Delsarte–Yudin and Cohn–Woo three-point bounds for 99 particles on the sphere S¹⁴ with the logarithmic repulsion −ln r

N = 99 classical particles lie on the unit sphere in ℝ¹⁵, and r is the chord between two. The energy E sums −ln r over all 4851 pairs, and E₀ is its minimum.

Bounds are rounded outwards (lower ones down, upper ones up). The percentages that pairs and triples leave or close come from the printed bounds.

With t = x·y = 1 − r²/2, a pair has f(t) = −½ ln(2 − 2t). The zonal polynomials of S¹⁴ are P₁ = t, P₂ = (15t² − 1)/14, P₃ = (17t³ − 3t)/14, P₄ = (323t⁴ − 102t² + 3)/224, … By the addition theorem, each structure factor S_k = 1 + (2/99) Σ_pairs P_k(t) is a sum of squares. For h = Σ c_k P_k,
E = 4900.5 c₀ − 49.5 h(1) + Σ_pairs (f − h) + 49.5 Σ_(k≥1) c_k S_k,
so E₀ ≥ 4900.5 c₀ − 49.5 h(1) if h ≤ f and c₁, c₂, … ≥ 0.

Where should h touch f? The uniform moments are ⟨t^j⟩ = 0, 1/15, 0, 1/85, … If S₁ to S_m vanished, a particle's 98 partners would have Σ t^j = 99⟨t^j⟩ − 1 = −1, 28/5, −1, 14/85, … up to j = m. Rule m, the Gauss or Radau quadrature for these sums, puts w partners at each root t of a polynomial. As f's derivatives are nonnegative, its Hermite interpolant there is an h ≤ f. Each has c_k ≥ 0, and proves E₀ ≥ 49.5 Σ w f. The last column is the rule's own 1 + Σ w P_(m+1)(t), which no real configuration can make negative. All entries are calculated from the unrounded t and w.
m | polynomial | t (w) | f(t) | lower bound | S_(m+1)
1 | 98t + 1 | −0.010 (98) | −0.3516 | −1705.9 | −6.0
2 | (t + 1)(485t − 23) | −1 (5.39), 0.047 (92.61) | −0.6931, −0.3223 | −1662.4 | −5.3
3 | 415t² + 70t − 23 | −0.334 (34.47), 0.166 (63.53) | −0.4908, −0.2560 | −1642.478 | 0.45
At m = 4 the rule needs w = −0.58 at t = −1. Rule 3 has S₅ = 1.5, S₆ = 1.2, S₇ = 0.77, S₈ = 0.93, S₉ = 1.1, and nothing negative up to k = 16, so by duality those degrees add nothing.

For an explicit h of degree 3, round the nodes to −0.35, −0.35, 0.15, 0.15 (doubled where h is tangent). Calculated unrounded and shown to 6 decimals, f's divided differences are
order 0: −0.496626, −0.496626, −0.265314, −0.265314
order 1: 0.37037, 0.462624, 0.588235
order 2: 0.184506, 0.251224
order 3: 0.133434
h = −0.496626 + 0.37037(t + 0.35) + 0.184506(t + 0.35)² + 0.133434(t + 0.35)²(t − 0.15)
= −0.346846 + 0.50186t + 0.257895t² + 0.133434t³
= −0.329653 + 0.525407 P₁ + 0.240702 P₂ + 0.109887 P₃.
Here f − h = (t + 0.35)²(t − 0.15)² f⁽⁴⁾(ξ)/24 ≥ 0, h(1) = 0.54634 and E₀ ≥ −1642.51.

Could real particles follow rule 3? Call its shells A, B. The polynomials ℓ_a = Σ ℓ_ak P_k that are 1 on shell a and 0 on the others are 0.3314 − 1.9994 P₁, 0.6686 + 1.9994 P₁. Sums of their products would be uniform averages, so a pair in shell c, at t, would carry 99 Σ ℓ_ak ℓ_bk P_k(t)/n_k − ℓ_a(1)δ_bc − ℓ_b(1)δ_ac triangles with the other sides a and b, where n_k = 1, 15 counts harmonics. The table uses the unrounded t and ℓ.
ab on c | Gram determinant | count
AA on A | 0.59 | 5.384
AB on A | 0.786 | 28.09
BB on A | 0.815 | 35.436
AA on B | 0.786 | 15.244
AB on B | 0.815 | 19.23
BB on B | 0.927 | 43.296
The counts aren't all integers. About one particle, each of its B partners would see others at azimuthal cosines −0.372 (×19.23), 0.142 (×43.296), so (from the unrounded values) their structure factors on S¹³ would start 0, 0, 0.16, 0.79, 1.47, 1.07.

For three distinct particles x, y, z let u = x·y, v = x·z, p = y·z − uv and q = (1 − u²)(1 − v²). The zonal polynomials of the azimuths about x become Q₀ = 1, Q₁ = p, Q₂ = (14p² − q)/13, Q₃ = (16p³ − 3pq)/13, Q₄ = (96p⁴ − 32p²q + q²)/65, Q₅ = (24p⁵ − 12p³q + pq²)/13, … Averaged over triples, M_k[i, j] = 97⟨u^i v^j Q_k⟩ + ⟨u^(i+j) (1 − u²)^k⟩ is positive semidefinite, by the same addition theorem, and the Gram determinant requires q ≥ p². A semidefinite program adds this up to total degree D, and interval arithmetic verifies its bound.
D | moments | nearest shells t (w) with w > 0.06, uncertified | lower bound | seconds
6 | 22 | −0.33 (34.5), 0.17 (63.5) | no gain | 0.09
8 | 40 | −0.33 (34.5), 0.17 (63.5) | no gain | 0.4
10 | 66 | −0.33 (34.5), 0.17 (63.5) | no gain | 0.7
12 | 101 | −0.33 (34.5), 0.17 (63.5) | no gain | 1.5

The best of 174 numerical descents has, numerically, 99 inequivalent sites, with t from −0.539 to 0.321. Its verified energy gives −1642.478 ≤ E₀ ≤ −1641.746. Random positions average −1591.52, so the correlation energy (the amount that the upper bound saves) is 50.23. Pairs alone leave 1.5% of the correlation energy. Triples close 0% of that at D = 6, 0% at D = 8, 0% at D = 10 and 0% at D = 12, leaving 1.5%.